Hydrogen in a hard sphere with a trigonal field

In atomic units and without spin, H = ½p² − 1/r + 0.002(x³ − 3xy²) in the continuum ball r < 6, with ψ = 0 at its wall. Enclose E, the lowest level with L_z ≡ 0 mod 3, even parity in y and odd parity in z. Levels are counted within that sector.

Bounds are rounded outwards (lower ones and floors down, upper ones up). Gaps come from the printed numbers.

Split off U = 0.002(x³ − 3xy²), which is at least −0.432 in the ball. The rest separates, and local energies bound its first levels:
level | orbital (m) | at least | with U = −0.432
1 | 2p (0) | −0.0556 | −0.4876
2 | 4f (0) | 0.4215 | −0.0105
3 | 3p (0) | 0.4215 | −0.0105
4 | 5g (3) | 0.6875 | 0.2555
5 | 6h (0) | 0.9829 | 0.5509

Try f = r(6 − r)Y(1, 0), where Y(ℓ, m) are normalized spherical harmonics with Condon–Shortley signs, taken real and going as cos mφ.
  (x³ − 3xy²)Y(1, 0) = r³[−(2√210/105)Y(4, 3)], and ⟨r³⟩ = 63.
With ⟨½p²⟩ = 7/24 and ⟨1/r⟩ = 7/24, E ≤ 7/24 − 7/24 ≤ 0.0000, and the variance is 0.04495. Temple's bound E ≥ ⟨H⟩ − variance/(ρ − ⟨H⟩) needs a floor ρ under level 2 but above ⟨H⟩, and −0.0105 is too low.

To raise it, replace U by sU − 0.432(1 − s), so that every level rises with s. A floor ρ for one level then stays valid at larger s. There, each negative root of (H − ρ)v = μ(H − ρ)²v in a basis gives a floor ρ + 1/μ for one of the levels below (Lehmann). With 123 polynomials, and each s chosen beforehand from their Ritz values:
s | floor used | new floors, from level 1 | seconds, given the matrices
0.65 | 0.5509 for level 5 | −0.2073, 0.2635, 0.2701, 0.5390 | 0.007
1 | 0.5390 for level 4 | −0.0567, 0.4057, 0.4211 | 0.006
With ρ = 0.4057 as the floor for level 2, the single function f gives E ≥ 0.00000 − 0.04495/0.4057 ≥ −0.12.

Lehmann's lower bound is Temple's for the best mixture. Here it and Ritz's upper bound use polynomials in r, x, y and z that vanish at the wall, and Δ ≈ 0.462 is the distance to level 2.
degree | functions | Lehmann from −0.0105 | Lehmann from 0.4057 | Ritz | gap/Δ | seconds, given the matrices
2 | 1 | no bound | −0.12 | 0.01 | 0.28 | 0.004
3 | 2 | −0.21 | −0.0595 | −0.0507 | 0.019 | 0.004
4 | 4 | −0.086 | −0.0581 | −0.0553 | 0.0061 | 0.004
5 | 7 | −0.068 | −0.05683 | −0.05639 | 9.5e-4 | 0.004
6 | 11 | −0.05700 | −0.056676 | −0.056647 | 6.3e-5 | 0.004
8 | 23 | −0.056732 | −0.0566551 | −0.0566525 | 5.6e-6 | 0.004
10 | 41 | −0.05665384 | −0.056653487 | −0.056653450 | 8.0e-8 | 0.006

The best function has ⟨x³ − 3xy²⟩ ≈ −1.12 (f has 0), and its largest weights are 0.99848 on Y(1, 0), 0.00149 on Y(4, 3), 2.0e-5 on Y(3, 0), 2.0e-6 on Y(7, 6) and 1.3e-6 on Y(5, 0) (uncertified).

Scaling the applied field:
factor | steps in s | level 2's floor before | after | lower | upper
0.1 | 0 | 0.3783 | 0.3783 | −0.055567 | −0.055566
0.3 | 1 | 0.2919 | 0.4200 | −0.055653 | −0.055652
0.7 | 1 | 0.1191 | 0.3704 | −0.056090 | −0.056089
1 | 2 | −0.0105 | 0.4057 | −0.056654 | −0.056653
1.3 | 2 | −0.1401 | 0.3697 | −0.057433 | −0.057432